Thermal correlation of the spin-½ XY antiferromagnet on the CdSO₄ net at T = 10

The infinite CdSO₄ net has sites A and B in each cell (x,y,z). The bonds are A–A(0,1,0), A–B, A–B(0,0,−1), B–B(1,0,0) and their translates, where a bare letter means cell 0. Each site has Pauli matrices X, Y, Z, and H is the sum of XᵢXⱼ + YᵢYⱼ over bonds. Bound ⟨X₁X₂⟩, where spin 1 is on A and spin 2 is on A(0,1,0), in any equilibrium state at temperature T = 10 that has all of H's symmetries.

Bounds are rounded outwards (lower ones down, upper ones up), unless marked "about". Gaps come from the printed numbers.

In equilibrium no local operator a can lower the free energy, which gives the energy–entropy balance ⟨a†[H,a]⟩/T ≥ ⟨a†a⟩ ln(⟨a†a⟩/⟨aa†⟩). The right side is convex, and so at least its tangent (1 + t)⟨a†a⟩ − c⟨aa†⟩ whenever c ≥ eᵗ.

Number the nearby sites 3 = A(0,−1,0), 4 = B, 5 = B(0,0,−1), 6 = A(0,2,0), 7 = B(0,1,0), 8 = B(0,1,−1). Then [H, X₁] = −2iZ₁Y₂ − 2iZ₁Y₃ − 2iZ₁Y₄ − 2iZ₁Y₅ and [H, Z₁] = −2iY₁X₂ − 2iY₁X₃ + 2iX₁Y₂ + 2iX₁Y₃ − 2iY₁X₄ + 2iX₁Y₄ − 2iY₁X₅ + 2iX₁Y₅, and so on. Symmetry, with complex conjugation, reduces the averages needed below to m₁ = ⟨X₁X₂⟩, m₂ = ⟨Z₁Z₂⟩, m₃ = ⟨X₁X₄⟩, m₄ = ⟨X₂X₃⟩ and m₅ = ⟨X₂X₄⟩. Each inequality is scaled to whole numbers.

For a lower bound:
a = X₂ − X₁ − iY₁Z₂ + iZ₁Y₂ has ⟨a†a⟩ = 4 − 8m₁ − 4m₂, ⟨aa†⟩ = 4 + 4m₂ and ⟨a†[H,a]⟩ = 8 − 32m₁ − 8m₂ − 32m₃ + 16m₄ + 32m₅, and with t = 1, c = 11/4 gives 19 + 64m₁ + 91m₂ − 16m₃ + 8m₄ + 16m₅ ≥ 0.
a = Z₂ − iX₁Y₂ + iY₁X₂ − Z₁ has ⟨a†a⟩ = 4 − 8m₁ − 4m₂, ⟨aa†⟩ = 4 + 8m₁ − 4m₂ and ⟨a†[H,a]⟩ = 16 − 48m₁ − 16m₂ − 32m₃ + 16m₄ + 32m₅, and with t = 3/2, c = 9/2 gives 6 + 32m₁ − 6m₂ − 2m₃ + m₄ + 2m₅ ≥ 0.
The positive operator (1 − X₂X₄)(1 + X₁X₄) gives 1 − m₁ + m₃ − m₅ ≥ 0.
Added with weights 1, 15, 45, these make 154 + 499m₁ + m₂ − m₃ + 23m₄ + m₅ ≥ 0. As no m exceeds 1 in size, m₁ ≥ −180/499, about −0.361.

For an upper bound:
a = X₂ − X₁ + iY₁Z₂ − iZ₁Y₂ has ⟨a†a⟩ = 4 + 4m₂, ⟨aa†⟩ = 4 − 8m₁ − 4m₂ and ⟨a†[H,a]⟩ = −8 − 16m₁ − 8m₂ − 32m₃, and with t = 1/2, c = 5/3 gives −1 − 112m₁ − 101m₂ − 24m₃ ≥ 0.
a = Z₂ + iX₁Y₂ − iY₁X₂ − Z₁ has ⟨a†a⟩ = 4 + 8m₁ − 4m₂, ⟨aa†⟩ = 4 − 8m₁ − 4m₂ and ⟨a†[H,a]⟩ = −16 − 48m₁ + 16m₂ − 32m₃ − 16m₄ − 32m₅, and with t = 1/2, c = 5/3 gives −7 − 226m₁ + 7m₂ − 24m₃ − 12m₄ − 24m₅ ≥ 0.
The positive operator (1 + X₂X₄)(1 + X₁X₄) gives 1 + m₁ + m₃ + m₅ ≥ 0.
Added with weights 1, 11, 262, these make 184 − 2336m₁ − 24m₂ − 26m₃ − 132m₄ − 2m₅ ≥ 0. As no m exceeds 1 in size, m₁ ≤ 23/146, about 0.158.

Imposing this for every a on k connected sites, at 12 equally spaced t up to ±0.6875, with stationarity and positive density matrices on k + 1 sites, is a semidefinite program. Gaps are relative to the size of a 14-site cluster's uncertified −0.098.
k | shapes of k sites | unknown averages | m₁ ≥ | m₁ ≤ | gap | time
1 | 1 | 4 | −1.000 | 1.000 | 2041% | 0.1 s
2 | 2 | 10 | −0.185 | −0.034 | 154% | 0.2 s
3 | 3 | 107 | −0.151 | −0.058 | 95% | 2 s

At k = 3, the range is [−0.708, 0.708] without the balance inequalities, [−0.515, −0.052] with only the negative t, [−0.152, −0.052] with only the positive t, and [−0.155, −0.057] with four t up to ±0.5625. Leaving out stationarity changes neither end by as much as 0.001. At other temperatures, with the t spaced to suit, it is [−0.028, −0.022] at T = 40, [−0.061, −0.040] at T = 20, [−0.412, −0.048] at T = 5 and [−0.671, 0.032] at T = 5/2.